An infinite triangular strip of Hg, with a cell of 5.9 bohr and model ions

The chain runs along x with period a = 5.9 bohr, and each cell holds Hg at (0, 2.55, 0), (1/2, −2.55, 0), given as (x/a, y, z) with y and z in bohr. The atoms are clamped model ions, with Z = 2, r_c = 1 for Hg. They repel as point charges, and attract an electron by −Z[erf(2r/r_c + 2) + erf(2r/r_c − 2)]/2r. Electrons, N = 4 per cell, move in all of three-dimensional space with kinetic energy p²/2 and repulsion 1/r (atomic units). Bound the ground-state energy per cell, e, in the limit of long periodic supercells. Then do the same for a second geometry (square tube), with N = 8. That chain runs along x with period a = 6 bohr, and each cell holds Hg at ±(0, 3, 3), ±(0, 3, −3), given as (x/a, y, z) with y and z in bohr.

Bounds are rounded outwards (lower ones down, upper ones up). Gaps, percentages and bounds on energy differences come from the printed numbers.

From below. Replace the repulsion by erf(r/s)/r with s = 2.8, which is smaller and has a positive Fourier transform. Its energy then lies above its tangent at any reference charge (Onsager). Neutralize each ion by Gaussian clouds ∝ exp(−r²/w²), with the charges 1.1 (w = 2) + 0.9 (w = 2.1). The electrons become independent, and a cloud of charge q adds q erf(r/√(w² + s²))/r to its ion's potential, which makes it short-ranged:

r | 0.8 | 2 | 3 | 5 | 8
Hg | −0.075 | −0.41 | −0.15 | −0.017 | −0.00028

The constants per cell are −N/(s√π) = −0.8060 for the electrons' self-energy, −1.1212 for the clouds', and 0.1044 from the leftover repulsions Σqq′ erfc(d/√(w² + w′² + s²))/d between sites at distance d. They come from these pairs, at unrounded d:

pair | d | number per cell | energy
Hg–Hg | 5.892 | 2 | 0.0523
Hg–Hg | 5.900 | 2 | 0.0518
Hg–Hg | 10.21 | 2 | 0.0003
others | – | – | 2×10⁻⁵

Neumann walls can only lower the levels, so cut space at a centred tube of cross-section 17 × 12. Outside it the potential exceeds −0.011, so nothing there lies below the Fermi level, −0.101. Each screened ion's potential is negative from the walls on, so adding its mirror images lowers the potential inside and makes it periodic. Those bands are certified with 2418 cosine and plane waves, where a Schur complement for the others costs 0.00020 (partly a fixed safety margin on the levels), and on 26 k-points, where concavity in k costs 0.00084. With both allowances they sum to at least −0.7001, and the occupied ones, with all but the farthest waves' part of that complement, are:

band | parity | near k = 0 | sampled range | electrons | energy
1 | even in z | −0.257 | −0.257 to −0.134 | 2 | −0.4239
2 | even in z | −0.172 | −0.172 to −0.101 | 2 | −0.2752
The energies total −0.6991. Concavity, the farthest waves and rounding take off another 0.0010.

From above. Take Bloch orbitals that vanish on the walls (2102 waves, periodic parts frozen around each of 9 k-points). Confining the electric field to the tube can only raise its energy (Thomson), which bounds the electrostatics by an Ewald sum over mirror images, whose cores only repel. The freezing damps exchange at separation r by no more than a factor 1 − (r/29)², and what lies beyond is negative and dropped.

trial state | kinetic | ions and Hartree ≤ | exchange ≤ | e ≤ | time
unpolarized | 0.6908 | −1.9038 | −0.7220 | −1.935 | 1 s

The lower bound depends on the clouds as follows, each with its own s. The sums list the three constants in the order above, and gaps are relative to the trial state's exchange energy.

clouds | s | constants + bands | e ≥ | gap to −1.935, over 0.7220 | time
points (w = 0) | 3.3 | −0.6839 − 1.3677 + 0.0313 − 0.5829 | −2.604 | 93% | 3 s
2 (w = 2.1) | 2.8 | −0.8060 − 1.1058 + 0.1118 − 0.7230 | −2.523 | 81% | 3 s
1.1 (w = 2) + 0.9 (w = 2.1) | 2.8 | −0.8060 − 1.1212 + 0.1044 − 0.7001 | −2.523 | 81% | 3 s

At fixed clouds, s trades two losses, measured here in the best trial state: the dropped repulsion erfc(r/s)/r, mirror images included, and the energy of the density's fluctuations about its mean.

s | dropped repulsion | fluctuations | constants + bands | e ≥
1.3 | 0.0673 | 1.08 | −1.7360 − 1.4235 + 0.0233 − 0.0944 | −3.231
2 | 0.153 | 0.531 | −1.1284 − 1.2836 + 0.0483 − 0.2882 | −2.652
2.8 | 0.284 | 0.282 | −0.8060 − 1.1212 + 0.1044 − 0.7001 | −2.523
3.5 | 0.422 | 0.179 | −0.6448 − 0.9941 + 0.1813 − 1.1171 | −2.575
4.2 | 0.576 | 0.121 | −0.5373 − 0.8851 + 0.2813 − 1.5587 | −2.700

The walls can also be moved in. The spreads are the electrons' uncertified rms y and z.

tube | potential outside ≥ | e ≥ (Neumann) | spread | e ≤ (Dirichlet) | spread
12 × 7 | −0.20 | −2.742 | some at the floor | −1.755 | 2.76, 1.20
15 × 10 | −0.037 | −2.538 | 2.94, 1.56 | −1.917 | 2.94, 1.45
17 × 12 | −0.011 | −2.523 | 2.88, 1.52 | −1.935 | 3.00, 1.52

So −2.523 ≤ e ≤ −1.935, a gap of 0.147 per electron. Per cell it is 81% of the trial exchange energy and 30% of the upper bound's size. Narrowing the tube to 12 × 7 costs 0.219 below and 0.180 above, and there the proved floor outside, which is not sharp, limits the Fermi level. At s = 2.8 the two losses make up 48.3% and 48.0% of the gap, and the band sum's allowances 0.2%, which leaves 3.5% for the rest.

The second chain. With s = 2.8 and the clouds 2 (w = 2.1), the pair terms include 0.201 from 8 Hg–Hg at 6.000 and 0.015 from 10 Hg–Hg at 8.485. In a tube of 18 × 18, the floor outside is −0.012 and the bands fill to −0.0761:

band | parity | near k = 0 | sampled range | electrons | energy
1 | even in y, even in z | −0.268 | −0.268 to −0.173 | 2 | −0.459
2 | odd in y, even in z | −0.217 | −0.217 to −0.122 | 2 | −0.356
3 | even in y, odd in z | −0.217 | −0.217 to −0.122 | 2 | −0.356
4 | odd in y, odd in z | −0.166 | −0.166 to −0.069 | 1.85 | −0.242
5 | even in y, even in z | −0.059 | −0.078 to −0.008 | 0.15 | −0.012
The energies total −1.425. Concavity, the farthest waves and rounding take off another 0.003.

trial state | kinetic | ions and Hartree ≤ | exchange ≤ | e ≤ | time
unpolarized | 1.342 | −3.788 | −1.409 | −3.85 | 3 s

clouds | s | constants + bands | e ≥ | gap to −3.85, over 1.409 | time
points (w = 0) | 3.3 | −1.368 − 2.735 + 0.055 − 1.146 | −5.20 | 96% | 3 s
2 (w = 2.1) | 2.8 | −1.612 − 2.212 + 0.217 − 1.428 | −5.04 | 84% | 3 s

s | dropped repulsion | fluctuations | constants + bands | e ≥
1.3 | 0.130 | 2.18 | −3.472 − 2.784 + 0.048 − 0.202 | −6.41
2 | 0.296 | 1.09 | −2.257 − 2.521 + 0.099 − 0.614 | −5.30
2.8 | 0.562 | 0.585 | −1.612 − 2.212 + 0.217 − 1.428 | −5.04
3.5 | 0.857 | 0.375 | −1.290 − 1.967 + 0.389 − 2.284 | −5.16
4.2 | 1.21 | 0.257 | −1.075 − 1.755 + 0.629 − 3.246 | −5.45

tube | potential outside ≥ | e ≥ (Neumann) | spread | e ≤ (Dirichlet) | spread
13 × 13 | −0.20 | −5.40 | some at the floor | −3.61 | 3.16, 3.16
16 × 16 | −0.039 | −5.06 | 3.33, 3.33 | −3.83 | 3.33, 3.33
18 × 18 | −0.012 | −5.04 | 3.28, 3.28 | −3.85 | 3.37, 3.37

So −5.04 ≤ e ≤ −3.85, a gap of 0.149 per electron. Per atom (2 in the first cell and 4 in the second), the second energy minus the first lies between −0.30 and 0.30, though the upper bounds alone differ by 0.005.